Free energy of a spin-1 Heisenberg cluster of six sites

Quantum spins a, b, c, d, e, f of size 1 have H = ΣJ S·S′ = a·f + b·f + c·f + d·f + e·f + 3 d·e. With ħ and Boltzmann's constant 1, bound F = −T ln Z at T = 2.

Bounds are rounded outwards (lower ones down, upper ones up), and the gaps between them come from the printed numbers.

There are 3⁶ = 729 states. With X = S(S + 1) = 2, the means mₙ of Hⁿ over them are m₁ = 0, m₂ = ΣJ²XX′/3 = (5×2² + 9×2²)/3 = 56/3 and, with one triangle, def, m₃ = (2/3)ΣΠ(JX) − ΣJ³XX′/6 = (2/3)(24) − 128/6 = −16/3. Exact integer traces give the next ones as 6656/9, −840, 346328/9, −847168/9.

Adding angular momenta, f·(a + b + c + d + e) ≥ −6 and 3 d·e ≥ −6, so H ≥ −12. Parallel spins give the ceiling 8.

Z/729 is the mean over the spectrum of φ(x) = exp(−(1/2)x), whose derivatives alternate in sign. A Gauss, Radau or Lobatto rule replaces the spectrum by a few weighted nodes with the same first K moments. It fixes none, one or both of those two ends as nodes, and the others are the roots of an orthogonal polynomial. By Hermite's remainder it overestimates Z if it has a node at −12, and otherwise underestimates it.
K = 2: Radau gives (7/61) φ(−12) + (54/61) φ(14/9) ≈ 46.295 + 0.407, so F ≥ −20.871.
   Radau gives (24/31) φ(−7/3) + (7/31) φ(8) ≈ 2.4861 + 0.0041, so F ≤ −15.008.
K = 3: Lobatto gives (25/483) φ(−12) + 0.7829 φ(−26/29) + (64/387) φ(8) ≈ 20.88 + 1.23 + 0.003, so F ≥ −19.376.
   Gauss, from the roots of 21x² + 6x − 392, gives 0.4835 φ((−3 − √8241)/21) + 0.5165 φ((−3 + √8241)/21) ≈ 4.509 + 0.064, so F ≤ −16.223.
K = 4: Radau, from the roots of 480x² − 849x − 7426, gives 0.0213405 φ(−12) + 0.56491 φ(−3.147) + 0.41375 φ(4.916) ≈ 8.609 + 2.725 + 0.035, so F ≥ −18.046.
   Radau, from the roots of 375x² + 1422x − 3932, gives 0.3272334 φ(−5.64835) + 0.5751963 φ(1.85635) + (767/7861) φ(8) ≈ 5.513 + 0.227 + 0.002, so F ≤ −16.678.
K = 5: Lobatto, from the roots of 99012x² + 163209x − 1228462, gives 0.011018 φ(−12) + 0.4194 φ(−4.442) + 0.4920 φ(2.793) + 0.07761 φ(8) ≈ 4.445 + 3.865 + 0.122 + 0.001, so F ≥ −17.448.
   Gauss, from the roots of x³ + 1.3582x² − 39.231x − 20.020, gives 0.19943 φ(−6.7389) + 0.5270 φ(−0.5048) + 0.2736 φ(5.885) ≈ 5.796 + 0.678 + 0.014, so F ≤ −16.923.
K = 6: Radau, from the roots of x³ − 1.08139x² − 34.9159x + 17.7227, gives 0.005388 φ(−12) + 0.281348 φ(−5.65157) + 0.4870 φ(0.5034) + 0.2263 φ(6.230) ≈ 2.1737 + 4.7475 + 0.3786 + 0.0100, so F ≥ −17.162.
   Radau, from the roots of x³ + 5.24715x² − 24.4841x − 60.7968, gives 0.13284 φ(−7.4397) + 0.4612 φ(−1.965) + 0.3521 φ(4.158) + 0.05382 φ(8) ≈ 5.481 + 1.232 + 0.044 + 0.001, so F ≤ −17.004.

Twenty traces took 0.3 s. Gaps are relative to −T ln 729 − F, which is 3.87 at the last row's midpoint, and K = 11 is skipped.
K | F ≥ | F ≤ | gap
6 | −17.162 | −17.004 | 4.1%
7 | −17.085 | −17.038 | 1.2%
8 | −17.059 | −17.047 | 0.31%
9 | −17.0529 | −17.0503 | 0.067%
10 | −17.05162 | −17.05106 | 0.014%
12 | −17.051222 | −17.051204 | 0.00047%
13 | −17.0512110 | −17.0512085 | 6.5×10⁻⁵%
For the lower bound at K = 6, the bond-by-bond floor −16 gives −17.361, and the floor −10.01 from a certified diagonalization gives −17.099.

The susceptibility has χT = tr M²e^(−H/T)/Z, with M = ΣSᶻ. The same rules bound that trace, on the spectrum weighted by M², and it is divided by the opposite bound on Z. The mean of M² over all states is ΣX/3 = 4, that of M²H is (2/9)ΣJXX′ = 64/9, and higher powers of H give 2360/27, 2864/9, 33496/9, 404432/27. With K = 12:
T | F ≥ | F ≤ | χT ≥ | χT ≤
8 | −53.890 | −53.889 | 3.223 | 3.224
4 | −28.582 | −28.581 | 2.683 | 2.684
2 | −17.052 | −17.051 | 2.113 | 2.114
1 | −12.441 | −12.433 | 1.80 | 1.85
1/2 | −11.21 | −10.86 | 0.91 | 4.34